Squares of spin sums for a Heisenberg magnet on an octahedron

Site i has spin sᵢ and spin vector Sᵢ (ħ = 1). Enclose the lowest eigenvalue E₀ of
  (a) H = S₁·S₂ + S₁·S₃ + S₁·S₄ + S₁·S₅ + S₂·S₃ + S₂·S₄ + S₂·S₆ + S₃·S₅ + S₃·S₆ + S₄·S₅ + S₄·S₆ + S₅·S₆, with all spins 3/2
  (b) H = S₁·S₂ + S₁·S₃ + S₁·S₄ + S₁·S₅ + S₂·S₃ + S₂·S₄ + S₂·S₆ + S₃·S₅ + S₃·S₆ + S₄·S₅ + S₄·S₆ + S₅·S₆, with all spins 2
  (c) H = S₁·S₂ + S₁·S₃ + S₁·S₄ + S₁·S₅ + S₂·S₃ + S₂·S₄ + S₂·S₆ + S₃·S₅ + S₃·S₆ + S₄·S₅ + S₄·S₆ + S₅·S₆, with all spins 5/2

(a) Each Sᵢ² is a number, so any diagonal may be added to the matrix of couplings. The diagonal (2, 2, 2, 2, 2, 2) makes it positive semidefinite:
  2H + 2S₁² + 2S₂² + 2S₃² + 2S₄² + 2S₅² + 2S₆² = (1/2)(2S₁ + S₂ + S₃ + S₄ + S₅)² + (1/2)(S₂ + S₃ + S₄ + S₅ + 2S₆)² + (S₂ − S₅)² + (S₃ − S₄)².
So E₀ ≥ −[2·(15/4) + 2·(15/4) + 2·(15/4) + 2·(15/4) + 2·(15/4) + 2·(15/4)]/2 = −45/2 = −22.5. Not every square can vanish:
  (2S₁ + S₂ + S₃ + S₄ + S₅)² ≥ 3. With A = S₁ and B = S₂ + S₃ + S₄ + S₅ it equals 2(A + B)² + 2A² − B², which is least when A + B, A and B have the spins 1/2, 3/2 and 2.
  (S₂ + S₃ + S₄ + S₅ + 2S₆)² ≥ 3. With A = S₂ + S₃ + S₄ + S₅ and B = S₆ it equals 2(A + B)² − A² + 2B², which is least when the spins are 1/2, 2 and 3/2.
  (S₂ − S₅)² ≥ 3. With A = S₂ and B = S₅ it equals −(A + B)² + 2A² + 2B², which is least when the spins are 3, 3/2 and 3/2.
  (S₃ − S₄)² ≥ 3. With A = S₃ and B = S₄ it equals −(A + B)² + 2A² + 2B², which is least when the spins are 3, 3/2 and 3/2.
This adds [(1/2)·3 + (1/2)·3 + 3 + 3]/2, and E₀ ≥ −18.

For an upper bound, take coherent spins in a plane, with sites 1 to 6 at 0°, 240°, 120°, 120°, 240°, 0°. Each bond gives its coupling times sᵢsⱼ times a cosine. Leaving out any zeros, ⟨H⟩ = (9/4)·(−1/2) + (9/4)·(−1/2) + (9/4)·(−1/2) + (9/4)·(−1/2) + (9/4)·(−1/2) + (9/4)·(−1/2) + (9/4)·(−1/2) + (9/4)·(−1/2) + (9/4)·(−1/2) + (9/4)·(−1/2) + (9/4)·(−1/2) + (9/4)·(−1/2) = −27/2 = −13.5. For classical vectors of lengths sᵢ the same identity gives H ≥ −27/2, so this is a classical ground state.

Hence −18 ≤ E₀ ≤ −13.5, a gap of 33% of the trial energy's depth below the spectrum's mean (at 0). Numerically (uncertified) E₀ ≈ −18.0000, so the upper bound has all of the slack.

(b) The diagonal (2, 2, 2, 2, 2, 2) makes the couplings positive semidefinite:
  2H + 2S₁² + 2S₂² + 2S₃² + 2S₄² + 2S₅² + 2S₆² = (1/2)(2S₁ + S₂ + S₃ + S₄ + S₅)² + (1/2)(S₂ + S₃ + S₄ + S₅ + 2S₆)² + (S₂ − S₅)² + (S₃ − S₄)².
So E₀ ≥ −[2·6 + 2·6 + 2·6 + 2·6 + 2·6 + 2·6]/2 = −36. Also
  (2S₁ + S₂ + S₃ + S₄ + S₅)² ≥ 4. With A = S₁ and B = S₂ + S₃ + S₄ + S₅ it equals 2(A + B)² + 2A² − B², which is least when the spins are 1, 2 and 3.
  (S₂ + S₃ + S₄ + S₅ + 2S₆)² ≥ 4. With A = S₂ + S₃ + S₄ + S₅ and B = S₆ it equals 2(A + B)² − A² + 2B², which is least when the spins are 1, 3 and 2.
  (S₂ − S₅)² ≥ 4. With A = S₂ and B = S₅ it equals −(A + B)² + 2A² + 2B², which is least when the spins are 4, 2 and 2.
  (S₃ − S₄)² ≥ 4. With A = S₃ and B = S₄ it equals −(A + B)² + 2A² + 2B², which is least when the spins are 4, 2 and 2.
This adds [(1/2)·4 + (1/2)·4 + 4 + 4]/2, and E₀ ≥ −30.

For an upper bound, take coherent spins in a plane, with sites 1 to 6 at 0°, 240°, 120°, 120°, 240°, 0°. Then ⟨H⟩ = 4·(−1/2) + 4·(−1/2) + 4·(−1/2) + 4·(−1/2) + 4·(−1/2) + 4·(−1/2) + 4·(−1/2) + 4·(−1/2) + 4·(−1/2) + 4·(−1/2) + 4·(−1/2) + 4·(−1/2) = −24. For classical vectors the same identity gives H ≥ −24, so this is a classical ground state.

Hence −30 ≤ E₀ ≤ −24, a gap of 25% of the trial energy's depth below the spectrum's mean (at 0). Numerically E₀ ≈ −30.0000, so the upper bound has all of the slack.

(c) The diagonal (2, 2, 2, 2, 2, 2) makes the couplings positive semidefinite:
  2H + 2S₁² + 2S₂² + 2S₃² + 2S₄² + 2S₅² + 2S₆² = (1/2)(2S₁ + S₂ + S₃ + S₄ + S₅)² + (1/2)(S₂ + S₃ + S₄ + S₅ + 2S₆)² + (S₂ − S₅)² + (S₃ − S₄)².
So E₀ ≥ −[2·(35/4) + 2·(35/4) + 2·(35/4) + 2·(35/4) + 2·(35/4) + 2·(35/4)]/2 = −105/2 = −52.5. Also
  (2S₁ + S₂ + S₃ + S₄ + S₅)² ≥ 5. With A = S₁ and B = S₂ + S₃ + S₄ + S₅ it equals 2(A + B)² + 2A² − B², which is least when the spins are 3/2, 5/2 and 4.
  (S₂ + S₃ + S₄ + S₅ + 2S₆)² ≥ 5. With A = S₂ + S₃ + S₄ + S₅ and B = S₆ it equals 2(A + B)² − A² + 2B², which is least when the spins are 3/2, 4 and 5/2.
  (S₂ − S₅)² ≥ 5. With A = S₂ and B = S₅ it equals −(A + B)² + 2A² + 2B², which is least when the spins are 5, 5/2 and 5/2.
  (S₃ − S₄)² ≥ 5. With A = S₃ and B = S₄ it equals −(A + B)² + 2A² + 2B², which is least when the spins are 5, 5/2 and 5/2.
This adds [(1/2)·5 + (1/2)·5 + 5 + 5]/2, and E₀ ≥ −45.

For an upper bound, take coherent spins in a plane, with sites 1 to 6 at 0°, 240°, 120°, 120°, 240°, 0°. Then ⟨H⟩ = (25/4)·(−1/2) + (25/4)·(−1/2) + (25/4)·(−1/2) + (25/4)·(−1/2) + (25/4)·(−1/2) + (25/4)·(−1/2) + (25/4)·(−1/2) + (25/4)·(−1/2) + (25/4)·(−1/2) + (25/4)·(−1/2) + (25/4)·(−1/2) + (25/4)·(−1/2) = −75/2 = −37.5. For classical vectors the same identity gives H ≥ −75/2, so this is a classical ground state.

Hence −45 ≤ E₀ ≤ −37.5, a gap of 20% of the trial energy's depth below the spectrum's mean (at 0).